Casimir bounds for Mn₁₄ as a Möbius ladder with 7 rungs

All 14 sites are Mn²⁺ (s = 5/2). H = Σ J Sᵢ·Sⱼ over 21 bonds (model values, cm⁻¹):
J = 2 on 1–8, 2–9, 3–10, 4–11, 5–12, 6–13, 7–14
J = 1 on 1–2, 1–14, 2–3, 3–4, 4–5, 5–6, 6–7, 7–8, 8–9, 9–10, 10–11, 11–12, 12–13, 13–14
Bound E₀, the lowest of its 7.8×10¹⁰ energies, by splitting H into solvable pieces.

Bounds, including those in the coupled state's steps, are rounded outwards (lower ones down, upper ones up). Gaps, the slack and its shares come from the printed numbers.

If H is a sum of pieces, E₀ is at least the sum of their lowest eigenvalues. S(A) sums the spins on the sites A, so S(A)² = Σ s(s+1) + 2Σ Sᵢ·Sⱼ. Two such spins of sizes a and b, coupled to c (written a ⊗ b → c), have S(A)·S(B) = [c(c+1) − a(a+1) − b(b+1)]/2. Images are under the 28 symmetries generated by (2 14)(3 13)(4 12)(5 11)(6 10)(7 9) and (1 2 3 4 5 6 7 8 9 10 11 12 13 14).

Minimizing each bond, E₀ ≥ −14×(5/2)×(5/2 + 1) − 7×2×(5/2)×(5/2 + 1) = −245. That would need S₁·S(2,8,14) = −3×8.75 = −26.25, below its minimum −21.25.

A star is a site with some of its neighbours. A linear program shares the couplings among stars:
  0.5 S₁·S(2,8) ≥ −0.5×(5/2)×(5 + 1) = −7.5 [28 images]
Pairs in several pieces get their full J: 2×0.5 = 1 on 1–2; 4×0.5 = 2 on 1–8 (and pairs equivalent by symmetry). So E₀ ≥ −28×7.5 = −210. Bicliques such as S(1,7)·S(8,14) gain nothing.

Any state's mean energy bounds E₀ from above. A collinear state with 2, 4, 6, 8, 10, 12, 14 down satisfies every bond and gives −7×12.5 − 14×6.25 = −175. In a coupled state Sᵢ acts as gᵢS(A) (projection theorem), with g = 1 at first. Joining A to B adds the energy K times the product S(A)·S(B), where K = Σ J gᵢgⱼ over the bonds between them:
  Align S(3,5,11,13) to 10: g = 1/4.
  Align S(4,12) to 5: g = 1/2.
  Align S(6,8,14) to 15/2: g = 1/3.
  S(6,8,14) with S₇, 15/2 ⊗ 5/2 → 5: product (30 − 63.75 − 8.75)/2 = −21.25, K = 2×1×(1/3) + 2×(1/3) = 4/3, energy −85/3; g scales by (63.75 − 21.25)/30 = 17/12 and −5/12.
  S₂ with S(6,7,8,14), 5/2 ⊗ 5 → 15/2: product (63.75 − 8.75 − 30)/2 = 12.5, K = 0, energy 0; g scales by (8.75 + 12.5)/63.75 = 1/3 and 2/3.
  S₁ with S(2,6,7,8,14), 5/2 ⊗ 15/2 → 5: product (30 − 8.75 − 63.75)/2 = −21.25, K = 1×(1/3) + 2×(17/54) + 1×(17/54) = 23/18, energy −1955/72; g scales by (8.75 − 21.25)/30 = −5/12 and 17/12.
  S(1,2,6,7,8,14) with S₁₀, 5 ⊗ 5/2 → 15/2: product (63.75 − 30 − 8.75)/2 = 12.5, K = 0, energy 0; g scales by (30 + 12.5)/63.75 = 2/3 and 1/3.
  S(1,2,6,7,8,10,14) with S₉, 15/2 ⊗ 5/2 → 5: product (30 − 63.75 − 8.75)/2 = −21.25, K = 2×(17/54) + 1×(289/972) + 1×(1/3) = 1225/972, energy < −26.781; g scales by (63.75 − 21.25)/30 = 17/12 and −5/12.
  S(1,2,6…10,14) with S(4,12), 5 ⊗ 5 → 10: product (110 − 30 − 30)/2 = 25, K = 0, energy 0; g scales by 1/2 and 1/2.
  S(1,2,4,6…10,12,14) with S(3,5,11,13), 10 ⊗ 10 → 0: product (0 − 110 − 110)/2 = −110, K > 0.943437, energy < −103.778.
So E₀ ≤ −85/3 − 1955/72 − 26.781 − 103.778 < −186.04, with S = 0.

method | certified E₀ | relative gap to −195.56
21 bonds | ≥ −245.00 | 25%
+ 56 stars | ≥ −210.00 | 7.4%
+ 7 bicliques | ≥ −210.00 | 7.4%
+ mixtures of S(A)², S(B)², S(A)·S(B) on pairs, ≤ 6 connected sites, stars or bicliques (<0.1 s) | ≥ −210.00 | 7.4%
SDP, ⟨O†O⟩ ≥ 0 for O linear in the spins (7 moments, <0.1 s) | ≥ −245.01 | 25%
SDP, O quadratic (194 moments, 0.4 s) | ≥ −195.98 | 0.21%
collinear | ≤ −175.00 | 11%
coupled | ≤ −186.04 | 4.9%
matrix-product state (80 multiplets kept, S = 0, 3 s) | ≤ −195.56 | 0

Uncertified ⟨Sᵢ·Sⱼ⟩, averaged over images, in the matrix-product state (coupled state in brackets): −6.51 (−6.65) on 1–2, −7.46 (−6.64) on 1–8. The last split's slack, −195.56 + 210 = 14.44, divides among its pieces by how far their means in that state (from unrounded correlations) exceed their minima:
piece | mean | minimum | share with images
0.5 S₁·S(2,8) | −6.984 | −7.5 | 100%